Envelope bounds from Coulomb and oscillator tangents

(a) A particle in three dimensions has H = −∇² + V with V = r²/2 − 1/√(r² + 16) (ħ²/2m = 1). E(n, ℓ) is the level with n radial nodes and angular momentum ℓ. Enclose E(0, 4), E(1, 5) and E(2, 1).
(b) As in (a), with V = r² − 1/√(r² + 16).
(c) As in (a), with V = 8r² − 1/√(r² + 16).

Bounds are rounded outwards (lower ones down, upper ones up). Percentage gaps come from the rounded numbers as printed.

(a) Here V′ = r + r/(r² + 16)^(3/2), and
  (r²V′)′ = 48r²/(r² + 16)^(5/2) + 3r² ≥ 0
  (V′/r)′ = −3r/(r² + 16)^(5/2) ≤ 0
So V is convex in −1/r and concave in r². It lies above each tangent A − Z/r, with levels A − Z²/(2n + 2ℓ + 2)², and below each tangent B + ω²r², with levels B + ω(4n + 2ℓ + 3).

E(0, 4). The best Coulomb contact solves r³V′ = 50, near r = 2.65. At r = 8/3, Z = r²V′ = 512/27 + 8√13/169 and A = V + rV′ = 32/3 − 27√13/676, so E ≥ 32/3 − 27√13/676 − (256/135 + 4√13/845)² > 6.86. For the oscillator r³V′ = 121/2 near 2.78. At r = 8/3, ω² = V′/(2r) = 1/2 + 27√13/21632 and B = V − rV′/2 = −45√13/676, so E ≤ −45√13/676 + 11√(1/2 + 27√13/21632) < 7.58.

E(1, 5). The best Coulomb contact solves r³V′ = 98, near r = 3.14. At r = 3, Z = r²V′ = 3402/125 and A = V + rV′ = 3343/250, so E ≥ 3343/250 − (243/125)² > 9.59. For the oscillator r³V′ = 289/2 near 3.46. At r = 7/2, ω² = V′/(2r) = 1/2 + 4√113/12769 and B = V − rV′/2 = −275√113/12769, so E ≤ −275√113/12769 + 17√(1/2 + 4√113/12769) < 11.84.

E(2, 1). The best Coulomb contact solves r³V′ = 32, near r = 2.37. At r = 5/2, Z = r²V′ = 125/8 + 125√89/7921 and A = V + rV′ = 75/8 − 128√89/7921, so E ≥ 75/8 − 128√89/7921 − (125/64 + 125√89/63368)² > 5.33. For the oscillator r³V′ = 169/2 near 3.03. At r = 3, ω² = V′/(2r) = 63/125 and B = V − rV′/2 = −59/250, so E ≤ −59/250 + 13√(63/125) < 9.00.

The bounds, and their gap as a share of the state's kinetic energy, are
level | lower | upper | numerical (uncertified) | kinetic energy (uncertified) | gap
E(0, 4) | 6.86 | 7.58 | 7.572 | 3.91 | 18%
E(1, 5) | 9.59 | 11.84 | 11.828 | 6.03 | 37%
E(2, 1) | 5.33 | 9.00 | 8.988 | 4.61 | 80%

(b) Here V′ = 2r + r/(r² + 16)^(3/2), and
  (r²V′)′ = 48r²/(r² + 16)^(5/2) + 6r² ≥ 0
  (V′/r)′ = −3r/(r² + 16)^(5/2) ≤ 0
So V is convex in −1/r and concave in r².

E(0, 4). The best Coulomb contact solves r³V′ = 50, near r = 2.23. At r = 9/4, Z = r²V′ = 729/32 + 729√337/113569 and A = V + rV′ = 243/16 − 1024√337/113569, so E ≥ 243/16 − 1024√337/113569 − (729/320 + 729√337/1135690)² > 9.77. For the oscillator r³V′ = 121/2 near 2.34. At r = 7/3, ω² = V′/(2r) = 1 + 27√193/74498 and B = V − rV′/2 = −1305√193/74498, so E ≤ −1305√193/74498 + 11√(1 + 27√193/74498) < 10.79.

E(1, 5). The best Coulomb contact solves r³V′ = 98, near r = 2.64. At r = 8/3, Z = r²V′ = 1024/27 + 8√13/169 and A = V + rV′ = 64/3 − 27√13/676, so E ≥ 64/3 − 27√13/676 − (512/189 + 4√13/1183)² > 13.78. For the oscillator r³V′ = 289/2 near 2.91. At r = 3, ω² = V′/(2r) = 251/250 and B = V − rV′/2 = −59/250, so E ≤ −59/250 + 17√(251/250) < 16.80.

E(2, 1). The best Coulomb contact solves r³V′ = 32, near r = 2.00. At r = 2, Z = r²V′ = 16 + √5/25 and A = V + rV′ = 12 − 2√5/25, so E ≥ 12 − 2√5/25 − (2 + √5/200)² > 7.77. For the oscillator r³V′ = 169/2 near 2.55. At r = 5/2, ω² = V′/(2r) = 1 + 4√89/7921 and B = V − rV′/2 = −203√89/7921, so E ≤ −203√89/7921 + 13√(1 + 4√89/7921) < 12.79.

The bounds, and their gap as a share of the state's kinetic energy, are
level | lower | upper | numerical (uncertified) | kinetic energy (uncertified) | gap
E(0, 4) | 9.77 | 10.79 | 10.783 | 5.51 | 19%
E(1, 5) | 13.78 | 16.80 | 16.795 | 8.52 | 35%
E(2, 1) | 7.77 | 12.79 | 12.786 | 6.51 | 77%

(c) Here V′ = 16r + r/(r² + 16)^(3/2), and
  (r²V′)′ = 48r²/(r² + 16)^(5/2) + 48r² ≥ 0
  (V′/r)′ = −3r/(r² + 16)^(5/2) ≤ 0
So V is convex in −1/r and concave in r².

E(0, 4). The best Coulomb contact solves r³V′ = 50, near r = 1.33. At r = 4/3, Z = r²V′ = 1024/27 + √10/100 and A = V + rV′ = 128/3 − 27√10/400, so E ≥ 128/3 − 27√10/400 − (512/135 + √10/1000)² > 28.0. For the oscillator r³V′ = 121/2 near 1.39. At r = 4/3, ω² = V′/(2r) = 8 + 27√10/12800 and B = V − rV′/2 = −63√10/800, so E ≤ −63√10/800 + 11√(8 + 27√10/12800) < 30.9.

E(1, 5). The best Coulomb contact solves r³V′ = 98, near r = 1.57. At r = 3/2, Z = r²V′ = 54 + 27√73/5329 and A = V + rV′ = 54 − 128√73/5329, so E ≥ 54 − 128√73/5329 − (27/7 + 27√73/74606)² > 38.8. For the oscillator r³V′ = 289/2 near 1.73. At r = 5/3, ω² = V′/(2r) = 35179/4394 and B = V − rV′/2 = −1089/4394, so E ≤ −1089/4394 + 17√(35179/4394) < 47.9.

E(2, 1). The best Coulomb contact solves r³V′ = 32, near r = 1.19. At r = 5/4, Z = r²V′ = 125/4 + 125√281/78961 and A = V + rV′ = 75/2 − 1024√281/78961, so E ≥ 75/2 − 1024√281/78961 − (125/32 + 125√281/631688)² > 21.9. For the oscillator r³V′ = 169/2 near 1.52. At r = 3/2, ω² = V′/(2r) = 8 + 4√73/5329 and B = V − rV′/2 = −155√73/5329, so E ≤ −155√73/5329 + 13√(8 + 4√73/5329) < 36.6.

The bounds, and their gap as a share of the state's kinetic energy, are
level | lower | upper | numerical (uncertified) | kinetic energy (uncertified) | gap
E(0, 4) | 28.0 | 30.9 | 30.88 | 15.6 | 19%
E(1, 5) | 38.8 | 47.9 | 47.85 | 24.1 | 38%
E(2, 1) | 21.9 | 36.6 | 36.54 | 18.4 | 80%